Two equal rooms joined by two doors

The hard box 0 < x < 24, 0 < y < 11 has a thin hard wall at x = 12, open for 0 < y < 3 and 6 < y < 11. Bound the lowest levels of the continuum −∇².

Bounds, including those on the lowest level's shift, are rounded outwards (lower ones down, upper ones up). Gaps and the shift come from the printed numbers.

Without the wall, the first levels are 697π²/69696 = 0.09870 and 265π²/17424 = 0.15011. With the doors shut, the first is 265π²/17424 = 0.15011. At energy E, the mode sin qy with q = mπ/11 has κ = √(q² − E), and with unit value at the wall and zero at both ends, its slope drops there by D = 2κ coth 12κ.

Weinstein's method lowers the levels by relaxing ψ = 0 on the wall to the single condition ∫gψ dy = 0. Take g = 5 on (3, 3.25), 3 on (3.25, 5.75) and 12 on (5.75, 6), so that G = ∫g sin qy dy = [5 cos(3q) − 2 cos(13q/4) + 9 cos(23q/4) − 12 cos(6q)]/q. At E = 0.138:

m | κ | D | G | G²/D ≤
1 | 0.23756i | −1.587 | 11.000 | −76.24
2 | 0.4338985 | 0.8678 | 4.302 | 21.33
3 | 0.7721 | 1.544 | −6.3075 | 25.77
4 | 1.0803 | 2.161 | −4.0044 | 7.43
5 | 1.379 | 2.758 | 1.946 | 1.38
6 | 1.673 | 3.346 | 0.138 | 0.01
7 | 1.9644 | 3.929 | −1.470 | 0.55
8 | 2.2544 | 4.5088 | 2.6093 | 1.52
9 | 2.5434 | 5.087 | 3.031 | 1.81
10 | 2.8317 | 5.663 | −2.237 | 0.89

The later terms add at most 8.79, for a total of at most −6.76. A negative total means that the constraint removes the one level below E, so λ₁ ≥ 0.138. From above, let ψ solve −∇²ψ = Eψ in each room. Across the doors it is piecewise linear, with 0 at the ends and 2 at 1.5, 2 at 2.5, 5 at 6.5 and 6 at 8.5. Its transform is F = [4/3 sin(3q/2) + 4 sin(5q/2) − 4 sin(3q) − 10 sin(6q) + 19/2 sin(13q/2) + 29/10 sin(17q/2)]/q². At E = 0.14:

m | κ | D | F | F²D ≤
1 | 0.241729i | −1.9684 | 15.5258 | −474.4
2 | 0.43159 | 0.8632 | −12.816 | 141.8
3 | 0.7708 | 1.5416 | 10.6205 | 173.9
4 | 1.0794 | 2.159 | 4.591 | 45.6
5 | 1.378 | 2.756 | −2.114 | 12.4
6 | 1.672 | 3.344 | 0.515 | 0.9
7 | 1.964 | 3.928 | 1.013 | 4.1
8 | 2.254 | 4.508 | −0.967 | 4.3
9 | 2.543 | 5.086 | −2.219 | 25.1
10 | 2.8314 | 5.663 | 0.468 | 1.3

The later terms add at most 64.1, for a total of at most −0.9. This has the sign of ∫|∇ψ|² − Eψ², so λ₁ ≤ 0.14. With several functions of each kind the sums become matrices, whose negative eigenvalues count the levels. The first row below starts afresh, with a constant g on each piece of wall and a single hat function in each door, and later rows subdivide these, most finely near the wall's tips. Levels that the first row already fixes to within 0.05% are left out.

functions g, ψ | λ₁ | λ₃ | λ₅ | λ₁'s gap/shift | time
1, 2 | 0.1374 to 0.1428 | 0.291 to 0.316 | 0.367 to 0.381 | 50% | 0.1 s
6, 6 | 0.13897 to 0.13975 | 0.3014 to 0.3047 | 0.3764 to 0.3777 | 7.2% | 0.2 s
12, 14 | 0.13916 to 0.13933 | 0.3020 to 0.3028 | 0.3767 to 0.3770 | 1.6% | 0.2 s
24, 30 | 0.139223 to 0.139241 | 0.3023 to 0.3024 | 0.3768 to 0.3769 | 0.17% | 0.4 s

The shift of λ₁ from the shut room is 0.01086 to 0.01089, and the table divides by the first. This shift is also the splitting from the lowest odd state, since that ignores the doors.